LiB⁷⁺ at a bond length of 0.8, 5gπ state: a lower bound for an excited state, by cutting at its nodes

An electron moves around two fixed nuclei on the z axis: A, of charge 5, at z = −0.4, and B, of charge 3, at z = 0.4. The boron nucleus is A, not B. The electron's distances are a from A and b from B. In atomic units, without the constant Coulomb energy between A and B,
  H = −∇²/2 + V, with V = −5/a − 3/b.
Use the prolate spheroidal coordinates λ = 5(a + b)/4 and μ = 5(a − b)/4, and let p = λ² − μ², so that λ ≥ 1, −1 ≤ μ ≤ 1 and V = 5μ/p − 20λ/p. The eigenfunctions with angular momentum 1 about the axis can be taken to be (x + iy) times a function of λ times a function of μ. E is the energy of the one with no nodes in λ and three nodes in μ, named here by its united-atom limit. Numerically, E ≈ −1.29225 (computed). The task is to prove E ≥ −1.295 without a basis set.

With the factor x + iy taken out, 0.32p(H + 1.295) acts as the sum of
  L = −(λ² − 1)∂²/∂λ² − 4λ∂/∂λ + 0.4144λ² − 6.4λ and
  M = −(1 − μ²)∂²/∂μ² + 4μ∂/∂μ + 1.6μ − 0.4144μ².
Let F be L's eigenvalue with no nodes, and G be M's with three nodes. If −1.295 is replaced by a higher energy, F + G falls, because p > 0, and it vanishes at E. So the claim is that F + G ≥ 0. Numerically F ≈ −17.7684 and G ≈ 17.8152, so the two lower bounds can afford to lose 0.0468 between them.

To bound an eigenvalue with n nodes, cut the range at any n points. Vanishing there is n conditions, so by the min–max principle the eigenvalue is at least the lowest of the pieces' own lowest eigenvalues, for functions that vanish at the cuts. Nothing is lost if the cuts are at the true nodes. By Barta's inequality, a piece's lowest eigenvalue is at least the infimum of w = Lφ/φ, or Mφ/φ, for any smooth φ that is positive inside it. Take φ to be exp(−S) times a factor that vanishes at the cuts, with separate coefficients in S on each piece. Each round works on one variable, and first tries moving its cuts, if any are free to move. If there are none, or that wins back too little of the loss, it adds a term instead. The terms to try are drawn at random from a short list. They are judged by the total over the pieces, since moving the cuts can share out a gain. Optimized values are only computed. The losses come from the printed numbers, as does the final percentage, which is rounded up.

λ needs no cut.
On λ ≥ 1, with φ = exp(−αλ),
  w = −α²(λ² − 1) + (4α − 6.4)λ + 0.4144λ².
The best choice is α ≈ 0.263, for which inf w ≈ −20.64.

First cut μ at the nodes of the united atom's spherical harmonic, μ = −0.65, 0 and 0.65.
On −1 ≤ μ ≤ −0.65, with φ = (−0.65 − μ) exp(−αμ),
  w = −α²(1 − μ²) + (1.6 − 4α)μ − 0.4144μ² − 2α(1 − μ²)/(−0.65 − μ) − 4μ/(−0.65 − μ).
The best choice is α ≈ 1.75, for which inf w ≈ 15.58.
On −0.65 ≤ μ ≤ 0, with φ = −μ(0.65 + μ) exp(−αμ),
  w = −α²(1 − μ²) + (1.6 − 4α)μ − 0.4144μ² + (−2 + 2.6μ + 10μ²)/(μ(0.65 + μ)) − 2α(1 − μ²)(−0.65 − 2μ)/(μ(0.65 + μ)).
The best choice is α ≈ 0.982, for which inf w ≈ 16.78.
On 0 ≤ μ ≤ 0.65, with φ = μ(0.65 − μ) exp(−αμ),
  w = −α²(1 − μ²) + (1.6 − 4α)μ − 0.4144μ² − (−2 − 2.6μ + 10μ²)/(μ(0.65 − μ)) + 2α(1 − μ²)(0.65 − 2μ)/(μ(0.65 − μ)).
The best choice is α ≈ −0.907, for which inf w ≈ 17.85.
On 0.65 ≤ μ ≤ 1, with φ = (μ − 0.65) exp(−αμ),
  w = −α²(1 − μ²) + (1.6 − 4α)μ − 0.4144μ² + 2α(1 − μ²)/(μ − 0.65) + 4μ/(μ − 0.65).
The best choice is α ≈ −1.67, for which inf w ≈ 18.33.

Round 1. The bounds lose 2.9 on F and 2.2 on G, so work on F. The best S is about 0.26λ, for which w is −5.9, −11.9, −19.2, −11.0 and 113.6 at λ = 1.2, 2.7, 5.7, 13 and 27.4. Try another term in S:
  term | inf w
  λ² | not tried, as it would send w to −∞ for large λ
  ln(1 + λ) | −18.1111
  ln(λ) | −17.7727
  1/(1 + λ) | −18.5629
  1/λ | −19.6988
Keep ln(λ), so that S = αλ + β ln(λ).

Round 2. The bounds lose 0.0043 on F and 2.2 on G, so work on G. The lowest piece is −1 ≤ μ ≤ −0.65. A piece's level rises as it shrinks, so adjust the cuts numerically, towards equal bounds. Rounded, the new cuts are at μ = −0.675, −0.039 and 0.629, and inf w on the pieces is 17.14, 17.14, 17.16 and 17.15.

Round 3. The bounds lose 0.0043 on F and 0.68 on G, so work on G. An attempt to move the cuts gains little. The piece whose bound is furthest below its own computed level is −0.039 ≤ μ ≤ 0.629, where the best S is about −0.8μ, for which w is 53.25, 18.87, 17.16, 17.83 and 22.33 at μ = −0.01, 0.14, 0.3, 0.44 and 0.58. Try another term in S:
  term | inf w on each piece
  ln(1 + μ²) | 17.42, 17.96, 18.07, 17.44
  μ⁶ | 17.41, 17.25, 17.24, 17.41
  ln(2 + μ) | 17.47, 17.63, 17.98, 17.56
  ln(2 − μ) | 17.54, 17.88, 17.69, 17.48
Keep ln(1 + μ²), which has the highest total, so that S = αμ + β ln(1 + μ²).

Round 4. The bounds lose 0.0043 on F and 0.40 on G, so work on G. The lowest piece is −1 ≤ μ ≤ −0.675. A piece's level rises as it shrinks, so adjust the cuts numerically, towards equal bounds. Rounded, the new cuts are at μ = −0.6791, −0.0398 and 0.6339, and inf w on the pieces is 17.701, 17.703, 17.705 and 17.703.

Round 5. The bounds lose 0.0043 on F and 0.11 on G, so work on G. An attempt to move the cuts gains little. The piece whose bound is furthest below its own computed level is 0.6339 ≤ μ ≤ 1, where the best S is about −7.364μ + 5.8 ln(1 + μ²), for which w is 19.14, 18.32, 17.78, 17.74 and 18.10 at μ = 0.65, 0.73, 0.82, 0.9 and 0.97. Try another term in S:
  term | inf w on each piece
  1/(2 + μ) | 17.859, 17.704, 17.705, 17.870
  μ² | 17.867, 17.703, 17.709, 17.871
  ln(2 − μ) | 17.867, 17.704, 17.709, 17.865
  μ³ | 17.868, 17.703, 17.711, 17.871
Keep μ³, which has the highest total, so that S = αμ + β ln(1 + μ²) + γμ³.

Round 6. The bounds lose 0.0043 on F and 0.11 on G, so work on G. The lowest piece is −0.6791 ≤ μ ≤ −0.0398. A piece's level rises as it shrinks, so adjust the cuts numerically, towards equal bounds. Rounded, the new cuts are at μ = −0.67803, −0.03997 and 0.63248, and inf w on the pieces is 17.7930, 17.7933, 17.7930 and 17.7930.

The bounds are now about −17.7727 and 17.7930, whose sum is safely positive. So it is enough to prove F ≥ −17.78 and G ≥ 17.78. On each piece, try subsets of the terms, and keep the fewest that leave room for rounding. Round their coefficients one at a time, optimizing the rest again. With these rounded coefficients, each piece's inequality is one for a polynomial on an interval, and is proved by Bernstein subdivision:
  λ ≥ 1: φ = exp(−S) with S = 0.641λ − 2.92 ln(λ) gives w ≥ −17.78
  −1 ≤ μ ≤ −0.67803: φ = (−0.67803 − μ) exp(−S) with S = 6.366μ + 3.8 ln(1 + μ²) − 0.24μ³ gives w ≥ 17.78
  −0.67803 ≤ μ ≤ −0.03997: φ = (0.67803 + μ)(−0.03997 − μ) exp(−S) with S = 1.622μ + 0.7 ln(1 + μ²) gives w ≥ 17.78
  −0.03997 ≤ μ ≤ 0.63248: φ = (0.63248 − μ)(0.03997 + μ) exp(−S) with S = −1.217μ + 0.64 ln(1 + μ²) gives w ≥ 17.78
  0.63248 ≤ μ ≤ 1: φ = (μ − 0.63248) exp(−S) with S = −5.06μ + 3 ln(1 + μ²) + 0.21μ³ gives w ≥ 17.78
Hence F + G ≥ 0, and E ≥ −1.295, which is within 0.22% of the computed E.